Partition function of an Ising spin glass on a Möbius ladder of 9 rungs

Spins σ = ±1 on sites a to r have H = −ΣJσσ′ over 27 bonds.
J = 1: ab, cd, cl, de, ef, en, gh, gp, jk
J = −1: aj, ar, fg, hi, hq, mn, no, op, pq, qr
J = 3: bk, fo, ir
J = −3: bc, dm, ij, kl, lm
Bound ln Z at kT = 3.

Bounds are rounded outwards (lower ones down, upper ones up), and the gaps between them come from the printed numbers.

As a trial state, keep only the tree ab, bc, bk, de, dm, fo, gh, gp, ij, ir, kl, lm, mn, no, op, pq, qr. Correlations multiply along it, with t₁ = tanh(1/3) = 0.3215 and t₃ = tanh(1) = 0.7616, so the other bonds' J⟨σσ⟩ are: aj via bklmnopqri, −t₁⁶t₃⁵; ar via bklmnopq, t₁⁶t₃³; cd via bklm, t₃⁵; cl via bk, t₃³; ef via dmno, −t₁³t₃²; en via dm, t₁²t₃; fg via op, t₁²t₃; hi via gpqr, −t₁⁴t₃; hq via gp, t₁³; jk via irqponml, t₁⁵t₃⁴. Gibbs–Bogoliubov adds (t₁³ + 2t₁²t₃ + t₃³ − t₁⁴t₃ − t₁³t₃² + t₃⁵ + t₁⁶t₃³ + t₁⁵t₃⁴ − t₁⁶t₃⁵)/T to 18 ln 2 + 9 ln cosh(1/3) + 8 ln cosh(1), so ln Z ≥ 16.725. Retuning the tree's correlations gives 16.825, with kl moving most, to −0.90.

If a random tree contains each bond with probability ρ, then H is the mean of tree models with couplings J/ρ, and convexity bounds ln Z from above. With the two trees
aj, bk, cl, dm, en, fo, gh, gp, ij, ir, jk, kl, lm, mn, no, pq, qr
ab, ar, bc, bk, cd, de, dm, ef, fg, fo, hi, hq, ij, ir, lm, no, op
equally likely, ln Z ≤ 18 ln 2 + 9 ln cosh(2/3) + ln cosh(2) + 6 ln cosh(1) + ln cosh(1/3) ≤ 18.327. Weighting all spanning trees by Π|J| makes ρ = |J| times the effective resistance: it runs from about 0.38 on cl to about 0.82 on ij. The unrounded values give 18.406.

Any n sites can hold Σρ ≤ n − 1, and within that limit the best ρ evens out |J|/ρ. Taking the densest part each time, and then contracting it, gives the bonds among b, c, d, k, l, m, with Σ|J| = 17 for five tree bonds; then ij, ir, with Σ|J| = 6 for two tree bonds; then fo, with Σ|J| = 3 for one tree bond; then ab, aj, ar, jk, with Σ|J| = 4 for two tree bonds; then the rest, with Σ|J| = 13 for seven tree bonds. So ln Z ≤ 18 ln 2 + 5 ln cosh(17/15) + 3 ln cosh(1) + 2 ln cosh(2/3) + 7 ln cosh(13/21) ≤ 18.151, whatever the signs.

Splitting Z by the relative signs of some spins merges them into one, which feels the sum of their fields. Each line bounds one branch's ln Z with its own best ρ, after any constant ΣJσσ′/T among the merged spins.
j = r: field −2a + k − q; 17 ln 2 + 5 ln cosh(17/15) + ln cosh(1) + 2 ln cosh(2/3) + 7 ln cosh(4/7) + ln cosh(1/3) ≤ 16.4665
j = −r: field −6i + k + q; 17 ln 2 + ln cosh(2) + 5 ln cosh(17/15) + ln cosh(1) + 8 ln cosh(7/12) + ln cosh(1/3) ≤ 17.5812
j = r = h: field −2a + g − i + k − 2q; 16 ln 2 + 5 ln cosh(17/15) + ln cosh(1) + 8 ln cosh(2/3) + ln cosh(1/3) ≤ 15.933
j = r = −h: field −2a − g + i + k; 16 ln 2 + 5 ln cosh(17/15) + ln cosh(1) + 2 ln cosh(2/3) + 5 ln cosh(3/5) + 2 ln cosh(1/3) ≤ 15.593
j = −r = h: field g − 7i + k; 16 ln 2 + ln cosh(7/3) + 5 ln cosh(17/15) + ln cosh(1) + 6 ln cosh(5/9) + 2 ln cosh(1/3) ≤ 16.859
j = −r = −h: field −g − 5i + k + 2q; 16 ln 2 + ln cosh(5/3) + 5 ln cosh(17/15) + ln cosh(1) + ln cosh(2/3) + 6 ln cosh(11/18) + ln cosh(1/3) ≤ 16.546
The table sums Z over these branches and those of further splits, giving each its own retuned tree for the lower bound. The spins are picked greedily for the upper bound, in an untimed search. Gaps are relative to ln Z − 18 ln 2, which by enumeration is 4.687.
spins merged | ln Z ≥ | ln Z ≤ | gap | time
jr | 16.864 | 17.865 | 21% | 0.2 s
jrh | 16.927 | 17.739 | 17% | 0.3 s
jrhp | 16.973 | 17.702 | 16% | 0.6 s
jrhpb | 16.993 | 17.682 | 15% | 1 s
jrhpbl | 17.033 | 17.616 | 12% | 2 s
jrhpbln | 17.102 | 17.495 | 8.4% | 3 s
jrhpblnf | 17.145 | 17.300 | 3.3% | 5 s

Of nine rings of 4 bonds, abkj, ajir, efon and hirq are frustrated. Enumeration gives the levels −37 (×4), −35 (×16), −33 (×44), −31 (×112), … and ln Z = 17.164. Bethe's choice ρ = 1 gives 16.983, which the bounds already show to be too low. At other temperatures, without branching, ln Z is bounded as follows.
T | tree ≥ | exact | reweighted ≤
12 | 12.75 | 12.79 | 12.88
6 | 13.58 | 13.72 | 14.04
3/2 | 27.01 | 27.39 | 30.17
3/4 | 50.87 | 51.01 | 58.09